The best order of 9 unequal ions in a linear harmonic trap

9 classical particles move on the x axis: 5 of kind A (charge q = 1, trap energy 0.5x²), 3 of kind B (charge q = 3, trap energy 0.5x²) and 1 of kind C (charge q = 6, trap energy 0.5x²). A pair at distance r adds qq′/r. Find the order in the ground state, and enclose its energy E₀.

Bounds, including the cost of other orders, are rounded outwards (lower ones down, upper ones up), and the closest rival's energy down and its slack up. Percentages come from the printed bounds.

Clusters first. Write each trap energy as kx²/2. The k total 9, so Lagrange's identity bounds the trap energy below by Σ_pairs kk′r²/18, and each pair can be minimized alone.
pair | number | energy | best r | minimum
AA | 10 | (1/18)r² + 1/r | 2.08 | 0.7211
AB | 15 | (1/18)r² + 3/r | 3 | 1.5000
AC | 5 | (1/18)r² + 6/r | 3.78 | 2.3811
BB | 3 | (1/18)r² + 9/r | 4.327 | 3.1201
BC | 3 | (1/18)r² + 18/r | 5.451 | 4.9529
So E₀ ≥ 65.83. The sum of a triple's three such pair energies has the minimum (certified as below) AAA 2.414 (×10), AAB 3.975 (×30), AAC 5.738 (×10), BAB 6.283 (×15), BAC 8.936 (×15), BBB 10.444 (×1), BBC 14.119 (×3). Each pair lies in 7 triples, and dividing the total by 7 gives E₀ ≥ 68.83. The 126 clusters of 4, divided by 21, give 71.77. The 126 clusters of 5, divided by 35, give 74.60.

In a fixed order each pair energy is convex in x′ − x, so it lies above its tangent at trial positions, a constant force qq′/r². The particles then decouple. With G the net force on one from the others, minimizing kx²/2 − Gx gives E ≥ E_trial − Σ (kx − G)²/(2k) for that whole order. Take BBAAAAABC at −4.23, −2.43, −1.31, −0.67, −0.08, 0.51, 1.15, 2.27, 4.79. For each later particle, a row gives the distance, the pair energy and the force on that particle.
B₁ | 1.8, 5, 2.7778 | 2.92, 1.0274, 0.3518 | 3.56, 0.8427, 0.2367 | 4.15, 0.7229, 0.1742 | 4.74, 0.6329, 0.1335 | 5.38, 0.5576, 0.1036 | 6.5, 1.3846, 0.213 | 9.02, 1.9956, 0.2212
B₂ | 1.12, 2.6786, 2.3916 | 1.76, 1.7045, 0.9685 | 2.35, 1.2766, 0.5432 | 2.94, 1.0204, 0.3471 | 3.58, 0.838, 0.2341 | 4.7, 1.9149, 0.4074 | 7.22, 2.4931, 0.3453
A₃ | 0.64, 1.5625, 2.4414 | 1.23, 0.813, 0.661 | 1.82, 0.5495, 0.3019 | 2.46, 0.4065, 0.1652 | 3.58, 0.838, 0.2341 | 6.1, 0.9836, 0.1612
A₄ | 0.59, 1.6949, 2.8727 | 1.18, 0.8475, 0.7182 | 1.82, 0.5495, 0.3019 | 2.94, 1.0204, 0.3471 | 5.46, 1.0989, 0.2013
A₅ | 0.59, 1.6949, 2.8727 | 1.23, 0.813, 0.661 | 2.35, 1.2766, 0.5432 | 4.87, 1.232, 0.253
A₆ | 0.64, 1.5625, 2.4414 | 1.76, 1.7045, 0.9685 | 4.28, 1.4019, 0.3275
A₇ | 1.12, 2.6786, 2.3916 | 3.64, 1.6484, 0.4528
B₈ | 2.52, 7.1429, 2.8345
particle | G | kx | slack
B₁ | −4.2118 | −4.23 | 0.00017
B₂ | −2.4594 | −2.43 | 0.00043
A₃ | −1.2214 | −1.31 | 0.0039
A₄ | −0.7946 | −0.67 | 0.0078
A₅ | −0.0788 | −0.08 | 7.2×10⁻⁷
A₆ | 0.636 | 0.51 | 0.0079
A₇ | 1.0628 | 1.15 | 0.0038
B₈ | 2.2704 | 2.27 | 8.0×10⁻⁸
C₉ | 4.7968 | 4.79 | 2.3×10⁻⁵
The rows' pair energies sum to 12.1637 + 11.9261 + 5.1531 + 5.2112 + 5.0165 + 4.6689 + 4.327 + 7.1429, and the trap adds 27.8244. The minimum for BBAAAAABC is therefore in [83.409, 83.434].

trial for BBAAAAABC | lower | upper | gap/E₀
equal spacing 1.1 from −4.4, matched to the equilibrium | −147 | 98 | 294%
equilibrium rounded to 0.1 | 82.92 | 83.47 | 0.66%
equilibrium rounded to 0.01 | 83.409 | 83.434 | 0.030%
equilibrium rounded to 0.001 | 83.432606 | 83.432705 | 0.00012%
Measured from the final upper bound, the cluster bounds leave 21%, 18%, 14% and 11%.

The closest rival, BBAAAABAC, taken at −4.28, −2.49, −1.36, −0.73, −0.14, 0.47, 1.45, 2.45, 4.63, has the unbalanced forces 0.006, 0.038, −0.045, −0.05, 0.116, −0.04, −0.055, 0.049, −0.019, so it can't go below its energy less its slack, 84.918 − 0.014 = 84.904. Certifying all 252 orders (up to reflection) at their equilibria, in interval arithmetic, took 0.98 s. The table has the lowest 14 and the highest two.
rank | order | spacings | E, at least
1 | BBAAAAABC | 1.80, 1.12, 0.63, 0.59, 0.59, 0.63, 1.12, 2.52 | 83.432700
2 | BBAAAABAC | 1.79, 1.12, 0.63, 0.60, 0.61, 0.98, 1.01, 2.17 | 84.91
3 | BABAAAABC | 1.46, 0.97, 0.98, 0.61, 0.60, 0.63, 1.12, 2.52 | 85.13
4 | BBBAAAAAC | 1.75, 1.49, 0.97, 0.60, 0.59, 0.62, 0.70, 2.15 | 85.25
5 | BBAAABAAC | 1.78, 1.12, 0.63, 0.61, 0.92, 0.92, 0.71, 2.16 | 85.75
6 | BBABAAAAC | 1.77, 1.14, 0.94, 0.91, 0.60, 0.62, 0.70, 2.15 | 85.88
7 | BBAABAAAC | 1.78, 1.13, 0.64, 0.90, 0.90, 0.63, 0.70, 2.15 | 86.05
8 | BAABAAABC | 1.46, 0.68, 0.90, 0.92, 0.61, 0.63, 1.13, 2.51 | 86.16
9 | BAAAAABBC | 1.46, 0.68, 0.61, 0.58, 0.59, 0.95, 1.50, 2.49 | 86.26
10 | BAAABAABC | 1.46, 0.68, 0.62, 0.88, 0.91, 0.64, 1.13, 2.51 | 86.66
11 | BABAAABAC | 1.46, 0.97, 0.98, 0.61, 0.61, 0.98, 1.00, 2.17 | 86.67
12 | BAAAABABC | 1.46, 0.68, 0.61, 0.59, 0.90, 0.95, 1.15, 2.50 | 86.68
13 | BABAABAAC | 1.46, 0.96, 0.99, 0.62, 0.92, 0.91, 0.70, 2.16 | 87.56
14 | BAABAABAC | 1.45, 0.68, 0.89, 0.93, 0.62, 0.99, 1.00, 2.17 | 87.76
251 | AAABBCBAA | 0.71, 0.60, 0.81, 1.25, 1.66, 1.62, 0.83, 0.69 | 112.70
252 | AAABCBBAA | 0.70, 0.60, 0.81, 1.59, 1.64, 1.28, 0.83, 0.69 | 113.12
The first equilibrium's energy is at most 83.432701. So 83.432700 ≤ E₀ ≤ 83.432701, and the ground state is BBAAAAABC. Any inequivalent order costs at least 1.4 more, about 1.7% of E₀.